Quenched free energy of a disordered hard-core gas on a ladder

No two neighbouring sites of an infinite two-leg ladder may both be occupied. A step adds a rung, with weight u for a particle on the first leg, v for one on the second, or w if it is empty. Steps are independently of type A with w = 6 or B with w = 3, with probabilities 3/4 and 1/4, and u = 1 and v = 1 throughout. Bound γ = lim ⟨ln Z⟩/N = −βf per step.

Bounds are rounded outwards (lower ones down, upper ones up), as are the least and greatest ratios below. Gaps come from the printed numbers.

The state is the last rung, 00, 10 or 01. From the old state (row) to the new (column), the transfer matrices are A = [6 1 1; 6 0 1; 6 1 0] and B = [3 1 1; 3 0 1; 3 1 0].

By Jensen, averaging Z itself bounds γ from above: (3/4)A + (1/4)B = [21 4 4; 21 0 4; 21 4 0]/4 has the characteristic polynomial 4λ³ − 21λ² − 46λ − 21 and top eigenvalue 7, so γ ≤ 1.9460. Multiplying each type's matrix by some c > 0 only adds ⟨ln c⟩ to γ, but can improve this annealed bound (Morita). Annealing shifts the types' frequencies to 0.833 and 0.167, and c = (3, 5) counters that. It gives [69 14 14; 69 0 14; 69 14 0]/4, with eigenvalue (83 + √10753)/8 ≈ 23.3371, and subtracting (3/4) ln 3 + (1/4) ln 5 leaves γ ≤ 1.9238. Such weights on runs of 2, 3 and 4 steps give 1.9237228, 1.9237228 and 1.9237228. From below, ln Z is convex in the entries' logarithms, so each entry may be replaced by its geometric mean: [5.0454 1 1; 5.0454 0 1; 5.0454 1 0] has eigenvalue 6.7886, and γ ≥ 1.9152.

End the product of matrices with the column e = (1, 1, 1), which doesn't change γ. A step M after the k steps W multiplies Z by a weighted mean of the ratios of WMe's components to We's, whatever came earlier. So the mean logarithms of the least and greatest ratio bound γ.
k = 0: Ae = (8, 7, 7): 7 to 8; Be = (5, 4, 4): 4 to 5. So (3/4) ln 7 + (1/4) ln 4 ≤ γ ≤ (3/4) ln 8 + (1/4) ln 5, or 1.806 ≤ γ ≤ 1.962.
k = 1: AAe = (62, 55, 55): 31/4 to 55/7; ABe = (38, 34, 34): 19/4 to 34/7; BAe = (38, 31, 31): 38/5 to 31/4; BBe = (23, 19, 19): 23/5 to 19/4. So (9/16) ln(31/4) + (3/16) ln(19/4) + (3/16) ln(38/5) + (1/16) ln(23/5) ≤ γ ≤ (9/16) ln(55/7) + (3/16) ln(34/7) + (3/16) ln(31/4) + (1/16) ln(19/4), or 1.919 ≤ γ ≤ 1.938.
k = 2: AAAe = (482, 427, 427): 427/55 to 241/31; AABe = (296, 262, 262): 262/55 to 148/31; ABAe = (290, 259, 259): 259/34 to 145/19; ABBe = (176, 157, 157): 157/34 to 88/19; BAAe = (296, 241, 241): 241/31 to 148/19; BABe = (182, 148, 148): 148/31 to 91/19; BBAe = (176, 145, 145): 145/19 to 176/23; BBBe = (107, 88, 88): 88/19 to 107/23. So 1.9222 ≤ γ ≤ 1.9242.
k = 3: AAAAe = (3746, 3319, 3319): 7.771 to 7.773; AAABe = (2300, 2038, 2038): 4.771 to 4.773; AABAe = (2258, 1999, 1999): 7.628 to 7.630; AABBe = (1370, 1213, 1213): 685/148 to 4.630; ABAAe = (2258, 2017, 2017): 7.786 to 7.788; ABABe = (1388, 1240, 1240): 694/145 to 4.788; ABBAe = (1346, 1201, 1201): 673/88 to 7.650; ABBBe = (818, 730, 730): 409/88 to 730/157; BAAAe = (2300, 1873, 1873): 575/74 to 7.772; BAABe = (1412, 1150, 1150): 353/74 to 4.772; BABAe = (1388, 1129, 1129): 694/91 to 7.629; BABBe = (842, 685, 685): 421/91 to 685/148; BBAAe = (1370, 1129, 1129): 685/88 to 7.787; BBABe = (842, 694, 694): 421/88 to 694/145; BBBAe = (818, 673, 673): 818/107 to 673/88; BBBBe = (497, 409, 409): 497/107 to 409/88. The unrounded ratios give 1.92367 ≤ γ ≤ 1.92389.

Gaps are relative to the plain annealed bound's excess over the last row's midpoint, 0.0223.
k | sequences | γ ≥ | γ ≤ | gap | time
3 | 16 | 1.92367 | 1.92389 | 0.99% | <0.01 s
4 | 32 | 1.923705 | 1.923728 | 0.10% | <0.01 s
5 | 64 | 1.9237221 | 1.9237246 | 0.011% | <0.01 s
6 | 128 | 1.92372250 | 1.92372277 | 0.0012% | <0.01 s

The periodic chain AABA = [1776 241 241; 1572 214 213; 1572 213 214] grows at 1.9244 per step, above γ. Long pure stretches, with eigenvalues (7 + √73)/2 and 2 + √7, give 1.9219, below γ.